A biaxial molecular magnet of spin 33/2 in a field along its easy axis: bounds from sums of squares

A giant spin has the anisotropy D S_z² + E′(S_x² − S_y²), with D = 1 and E′ = −0.1, so that x is its easy axis and z its hard one. The Zeeman field is (8, 0, 0). On the 34 states of S = 33/2, with [S_x, S_y] = iS_z,
H = −0.1 S_x² + 0.1 S_y² + S_z² − 8 S_x.
Bound the lowest eigenvalue E.

Bounds are rounded outwards (lower ones down, upper ones up). Gaps and percentages come from the printed numbers, unless stated otherwise.

A coherent state along the unit vector n has ⟨S_x²⟩ = 264 n_x² + 8.25, so ⟨H⟩ = −26.4 n_x² + 26.4 n_y² + 264 n_z² − 132 n_x + 8.25. At n = (1, 0, 0), E ≤ −150.15. At the unrounded minimum the curvatures of ⟨H⟩/S are 14.40 and 43.20, so harmonic fluctuations would lower its −150.150 by (√43.20 − √14.40)²/4, to −152.079 (uncertified). With m the projection on the unrounded best n, the states m = 31/2 and 29/2 lie 28.8 and 56.3 above m = 33/2, and |⟨33/2|H|29/2⟩| ≈ 10.3. Mixing m ≥ 29/2 gives E ≤ −151.989, m ≥ 25/2 gives E ≤ −152.161 and m ≥ 17/2 gives E ≤ −152.177.

Berezin–Lieb. H is an integral over coherent-state projectors, which resolve the identity, of a function found by S_x → 17.5 n_x and S_x² → 17.5·18 n_x² − 8.75. So E is at least that function's minimum on the sphere. The function is −31.5 n_x² + 31.5 n_y² + 315 n_z² − 140 n_x − 8.75. Adding 100.8 (n² − 1) and completing squares, E ≥ −8.75 − 100.8 − 70²/69.3 ≥ −180.26.

Real squares. Adding 0.335 times the Casimir S_x² + S_y² + S_z² = 288.75 gives H + 96.73125 = 0.235 S_x² + 0.435 S_y² + 1.335 S_z² − 8 S_x. Completing each square, E ≥ −96.73125 − 4²/0.235 ≥ −164.82. Equality would need the sharp values S_x ≈ 17.0, S_y = 0 and S_z = 0, against ΔS_y ΔS_z ≥ |⟨S_x⟩|/2 ≈ 8.5.

Complex squares are positive too, and bring in the commutators:
A = 0.2209 S_x − 3.6272, A†A = 0.04879681 S_x² − 1.60249696 S_x + 13.15657984,
B = 1.3209 S_z − 0.7456 iS_y, B†B = 0.55591936 S_y² + 1.74477681 S_z² − 0.98486304 S_x.
With 0.3209 times the Casimir,
H + 92.659875 = 0.2209 S_x² + 0.4209 S_y² + 1.3209 S_z² − 8 S_x = A†A/0.2209 + B†B/1.3209 + r S_y² − 3.6272²/0.2209,
where r = 0.4209 − 0.7456²/1.3209 ≈ 3.6×10⁻⁵ > 0. So E ≥ −92.659875 − 3.6272²/0.2209 ≥ −152.219.

Diagonalization gives E ≤ −152.17776, which is about 2.03 below the best coherent state's −150.150. Gaps are shares of that 2.03. The ground state's unrounded moments give ⟨A†A/0.2209⟩ ≈ 0.039, ⟨B†B/1.3209⟩ ≈ 0.0011 and ⟨r S_y²⟩ ≈ 0.00052. The harmonic estimate is too high by 4.9%. The best sums of squares of polynomials of degree d in the spin give these bounds, beside the (uncertified) moments of their dual solutions. Each row has its own certificate, which isn't printed, so d = 1 can beat the rounded squares above.
d | operators | E ≥ | gap | ⟨S_x²⟩ | ⟨S_y²⟩ | ⟨S_z²⟩ | ⟨S_x⟩ | time
1 | 4 | −152.21834 | 2.0% | 269.57 | 14.54 | 4.63 | 16.42 | 20 ms
2 | 9 | −152.17777 | 0.00049% | 269.70 | 14.36 | 4.69 | 16.42 | 50 ms
exact | – | −152.17777 | – | 269.70 | 14.36 | 4.69 | 16.42 | –

For other spins, with the linear terms multiplied by S/16.5, the energy, that scale and each method's gap are below. The row S = 33/2 uses the figures above, and the others unrounded ones.
S | E ≤ | scale | Berezin–Lieb | real squares | d = 1 | d = 2
4 | −7.66 | 0.508 | 1433% | 592% | 7.5% | 0.035%
8 | −34.02 | 0.994 | 1403% | 613% | 4.0% | ≤0.01%
33/2 | −152.17 | 2.03 | 1383% | 623% | 2.0% | 0.00049%
33 | −622.78 | 4.04 | 1376% | 628% | 1.0% | ≤0.01%
66 | −2519.35 | 8.05 | 1371% | 631% | 0.51% | ≤0.01%